Glauber dynamics of a lattice gas on the honeycomb bilayer

Every site of the honeycomb bilayer (each site has 3 in-plane bonds and 1 interlayer bond) has a particle (●) or none (○). A configuration's weight has a factor 2 per in-plane bond with both ends occupied, 3 per interlayer bond with both ends occupied and 2/3 per particle. At rate 1 each site is redrawn given the rest. Bound the generator's least nonzero decay rate Δ, for all large periodic systems whose sides are multiples of 6 cells.

All bounds and ranges are rounded outwards (lower limits down, upper ones up). The percentage width comes from the printed bounds.

Dobrushin's bound. A one-site difference between two coupled copies heals at rate 1. It spreads to a neighbour no faster than its influence, the total variation by which it changes that neighbour's law. So Δ ≥ 1 − Σ influence. Throughout, outside neighbours are treated as independent, even if shared or adjacent, which only adds cases. A site's law, as one neighbour (the partner) changes, with one row for each value of its odds:
other neighbours | odds ●:○ without the partner | P(●) if the partner is ●, ○ | influence
in-plane bond:
in-plane ●●, interlayer ● | 8:1 | 16/17, 8/9 | 8/153
in-plane ●●, interlayer ○ | 8:3 | 16/19, 8/11 | 24/209
in-plane ●○, interlayer ● | 4:1 | 8/9, 4/5 | 4/45
in-plane ●○, interlayer ○ | 4:3 | 8/11, 4/7 | 12/77
in-plane ○○, interlayer ● | 2:1 | 4/5, 2/3 | 2/15
in-plane ○○, interlayer ○ | 2:3 | 4/7, 2/5 | 6/35
interlayer bond:
in-plane ●●● | 16:3 | 16/17, 16/19 | 32/323
in-plane ●●○ | 8:3 | 8/9, 8/11 | 16/99
in-plane ●○○ | 4:3 | 4/5, 4/7 | 8/35
in-plane ○○○ | 2:3 | 2/3, 2/5 | 4/15
Here 1 − (3·6/35 + 1·4/15) gives Δ ≥ 23/105.

Pairs. Minus the generator is a sum H of projectors hₓ = 1 − (conditional average over site x), which commute unless adjacent, so H² ≥ H + Σ{h,h′} over bonds. Also {h,h′} ≥ −c(h + h′), with c the two sites' maximal correlation given the rest. The largest distinct values:
bond | their odds without each other | joint weights | c²
in-plane | 2:3, 2:3 | [[8,6], [6,9]] | 36²/(14·15·14·15) = 36/1225
interlayer | 2:3, 2:3 | [[4,2], [2,3]] | 8²/(6·5·6·5) = 16/225
So the largest c on each bond equals the largest influence, and this gains nothing on Dobrushin.

The coefficient of h may depend on the other sites, which h leaves alone. An exact check shows {h,h′} + ah + a′h′ ≥ 0 with these a, listed by the site's odds without its partner, for partner ●, ○:
in-plane bond: 8:1 → 0.12, −0.03; 8:3 → 0.17, 0.01; 4:1 → 0.14, 0; 4:3 → 0.26, 0.02; 2:1 → 0.2, 0.02; 2:3 → 0.37, 0.05
interlayer bond: 16:3 → 0.15, 0.01; 8:3 → 0.27, −0.01; 4:3 → 0.32, 0.1; 2:3 → 0.46, 0.38
Over its bonds, a site's a add up to 3·0.12 + 0.15 = 0.51 amid in-plane ●●●, interlayer ●; 3·0.17 + 0.01 = 0.52 amid in-plane ●●●, interlayer ○; −0.03 + 2·0.14 + 0.27 = 0.52 amid in-plane ●●○, interlayer ●; 0.01 + 2·0.26 − 0.01 = 0.52 amid in-plane ●●○, interlayer ○; 2·0 + 0.2 + 0.32 = 0.52 amid in-plane ●○○, interlayer ●; 2·0.02 + 0.37 + 0.1 = 0.51 amid in-plane ●○○, interlayer ○; 3·0.02 + 0.46 = 0.52 amid in-plane ○○○, interlayer ●; 3·0.05 + 0.38 = 0.53 amid in-plane ○○○, interlayer ○. The largest possible sum is 0.53, so Δ ≥ 0.47.

Clusters. A semidefinite program shares the products in H² among the bonds and the connected sets of k sites, so that each set's Σb{h,h′} + Σah is ≥ 0 for every boundary. Then Δ ≥ 1 − Σa, summed over the sets that contain a site.
k | shapes | boundary cases | Δ ≥ (each a constant) | Δ ≥ (each a depends on the neighbours) | unknowns in the latter | seconds
2 | 2 | 31 | 0.219 | 0.502 | 20 | 0.03
3 | 2 | 187 | 0.261 | 0.576 | 81 | 0.3
4 | 6 | 1097 | 0.317 | 0.629 | 207 | 9.9
Without the positive products of non-neighbours, k = 4 gives 0.535.

Upper bound. Δ ≤ ⟨H²⟩/⟨H⟩ for any test function. Take Σεₓuₓ, with u = 1, 0 on ●, ○ and ε of one sign. With dₓ = hₓuₓ, the ratio is 1 + 2Σ_bonds Re(ε*ε′)⟨dd′⟩/Σ_sites |ε|²⟨d²⟩. Each average lies between its extremes over all boundary conditions of a surrounding patch:
patch | ⟨d²⟩ | ⟨dd′⟩ in-plane | ⟨dd′⟩ interlayer | Δ ≤
8 sites (0.02 s) | 0.071 to 0.109 | −0.0143 to −0.0043 | −0.0174 to −0.0081 | 0.808
10 sites (0.02 s) | 0.071 to 0.102 | −0.0108 to −0.0044 | −0.0157 to −0.0081 | 0.792
14 sites (0.04 s) | 0.0724 to 0.0891 | −0.00756 to −0.00458 | −0.013 to −0.0083 | 0.753
20 sites (0.6 s) | 0.0729 to 0.0786 | −0.00603 to −0.00466 | −0.00977 to −0.00849 | 0.715
Per cell, the last is 1 + (−12·0.00466 − 4·0.00849)/(4·0.0786). So 0.629 ≤ Δ ≤ 0.715, a width of 12% of the upper bound.